The order of the levels of a rounded cone

In the continuum in three dimensions, H = −∇² + V(r) (ħ = 1, mass ½), with V(r) = √(1 + r²). A level's label starts with its number of radial nodes plus one. In what order do the lowest levels come, and how short a proof does each step have?

Bounds are rounded outwards (lower ones down, upper ones up), and each staircase's heights away from the curve that it bounds, sometimes with an extra margin. Gaps between levels come from the printed numbers.

At a fixed energy ε, the reduced radial function obeys w″ = Qw, with Q = ℓ(ℓ + 1)/r² + (V − ε). By Sturm's theorem its zeros count the sector's levels below ε, and raising Q can only remove zeros. So a staircase above Q can prove that one level is below ε, and a staircase below Q that the next is above. The table lists consecutive levels from a validated integration, with the running number of states, not counting spin. It then gives the uncertified kinetic energy, the gap to the next level, between the middles of their intervals and relative to the lower one's kinetic energy, a separating ε, and the fewest steps found for the two staircases, with at most 60 each and round radii.

level | E between | states | ⟨T⟩ | gap | ε | steps
1s | 2.6640 and 2.6641 | 1 | 0.702 | 132% | 3.1 | 5 + 2
1p | 3.592 and 3.593 | 4 | 1.06 | 68% | 4 | 8 + 7
2s | 4.318 and 4.319 | 5 | 1.30 | 8.7% | 4.37 | 49 + 27
1d | 4.431 and 4.432 | 10 | 1.36 | 47% | 4.8 | 8 + 10
2p | 5.070 and 5.071 | 13 | 1.58 | 8.5% | 5.16 | 44 + 35
1f | 5.204 and 5.205 | 20 | 1.64 | 31% | 5.4 | 12 + 8
3s | 5.7074 and 5.7075 | 21 | 1.79 | 4.4% | – | none found
2d | 5.7856 and 5.7857 | 26 | 1.83 | 7.8% | 5.86 | 51 + 20
1g | 5.927 and 5.928 | 35 | 1.89 | – | – | –

Three of these pairs of staircases are written out below. On a step of height ±k², let a be k times its length. Then y = w′/w becomes k(y + k tanh a)/(k + y tanh a) for +k², and k(y − k tan a)/(k + y tan a) for −k². w starts at zero, and the last step adds a zero if it's entered with y < −k. A wall is an infinitely high step, which starts w at zero or ends the count. Each row gives the radius where a step ends, its height (proved in interval arithmetic), a, the new y and the zeros so far. The proof itself uses unrounded a and y.

For 1p < 4, Q = 2/r² − 4 + √(1 + r²), and a staircase above Q must give at least one zero:
r | height | a | y | zeros
0.47 | wall | – | ∞ | 0
0.87 | 6.16 | 0.9928 | 3.272 | 0
1.25 | −0.03 | 0.06582 | 1.452 | 0
2.3 | −1.11 | 1.106 | −0.1733 | 0
2.9 | −0.69 | 0.4984 | −0.7055 | 0
3.7 | −0.02 | 0.1131 | −1.666 | 0
5.7 | 1.85 | 2.720 | 1.482 | 1
∞ | wall | – | – | 1

For 2s > 4, Q = √(1 + r²) − 4, and a staircase below Q must give at most one zero:
r | height | a | y | zeros
0.88 | −3.01 | 1.527 | 0.07648 | 0
2.25 | −2.67 | 2.239 | 2.284 | 1
2.85 | −1.54 | 0.7446 | 0.4230 | 1
3.4 | −0.98 | 0.5445 | −0.1402 | 1
4 | −0.46 | 0.4069 | −0.4748 | 1
5 | 0.12 | 0.3464 | −0.6616 | 1
∞ | 1.09 | – | k ≈ 1.044 | 1

For 1d < 4.8, Q = 6/r² − 4.8 + √(1 + r²), and a staircase above Q must give at least one zero:
r | height | a | y | zeros
0.91 | wall | – | ∞ | 0
1.45 | 3.8 | 1.053 | 2.490 | 0
1.9 | −0.18 | 0.1909 | 1.128 | 0
3 | −0.97 | 1.083 | −0.2308 | 0
3.6 | −0.6 | 0.4648 | −0.7280 | 0
4.4 | 0.03 | 0.1386 | −1.671 | 0
6.4 | 1.83 | 2.706 | 1.473 | 1
∞ | wall | – | – | 1

For 2p > 4.8, Q = 2/r² − 4.8 + √(1 + r²), and a staircase below Q must give at most one zero:
r | height | a | y | zeros
0.49 | 4.64 | 1.055 | 2.748 | 0
0.77 | −0.17 | 0.1154 | 1.523 | 0
1.05 | −1.54 | 0.3475 | 0.7432 | 0
2.95 | −2.14 | 2.779 | 1.607 | 1
3.4 | −1.46 | 0.5437 | 0.4857 | 1
3.8 | −1.09 | 0.4176 | 0.01865 | 1
4.2 | −0.74 | 0.3441 | −0.2874 | 1
4.7 | −0.37 | 0.3041 | −0.5616 | 1
5.4 | 0.09 | 0.2100 | −0.8154 | 1
∞ | 0.76 | – | k ≈ 0.8718 | 1

For 1f < 5.4, Q = 12/r² − 5.4 + √(1 + r²), and a staircase above Q must give at least one zero:
r | height | a | y | zeros
1.05 | wall | – | ∞ | 0
1.55 | 6.935 | 1.317 | 3.041 | 0
1.9 | 1.44 | 0.4200 | 1.754 | 0
2.2 | 0.072 | 0.08050 | 1.164 | 0
2.55 | −0.504 | 0.2485 | 0.6948 | 0
3.4 | −0.815 | 0.7674 | −0.1010 | 0
3.8 | −0.639 | 0.3197 | −0.3816 | 0
4.2 | −0.402 | 0.2536 | −0.6469 | 0
4.7 | −0.051 | 0.1129 | −0.9960 | 0
5.4 | 0.504 | 0.4970 | −1.886 | 0
7.3 | 2.194 | 2.814 | 1.573 | 1
∞ | wall | – | – | 1

For 3s > 5.4, Q = √(1 + r²) − 5.4, and a staircase below Q must give at most two zeros:
r | height | a | y | zeros
1.85 | −4.41 | 3.885 | 2.284 | 1
2.35 | −3.3 | 0.9083 | −0.01700 | 1
3.7 | −2.85 | 2.279 | 1.931 | 2
4.2 | −1.57 | 0.6265 | 0.4842 | 2
4.7 | −1.09 | 0.5220 | −0.09184 | 2
5.2 | −0.6 | 0.3873 | −0.4285 | 2
5.9 | −0.11 | 0.2322 | −0.7299 | 2
∞ | 0.58 | – | k ≈ 0.7616 | 2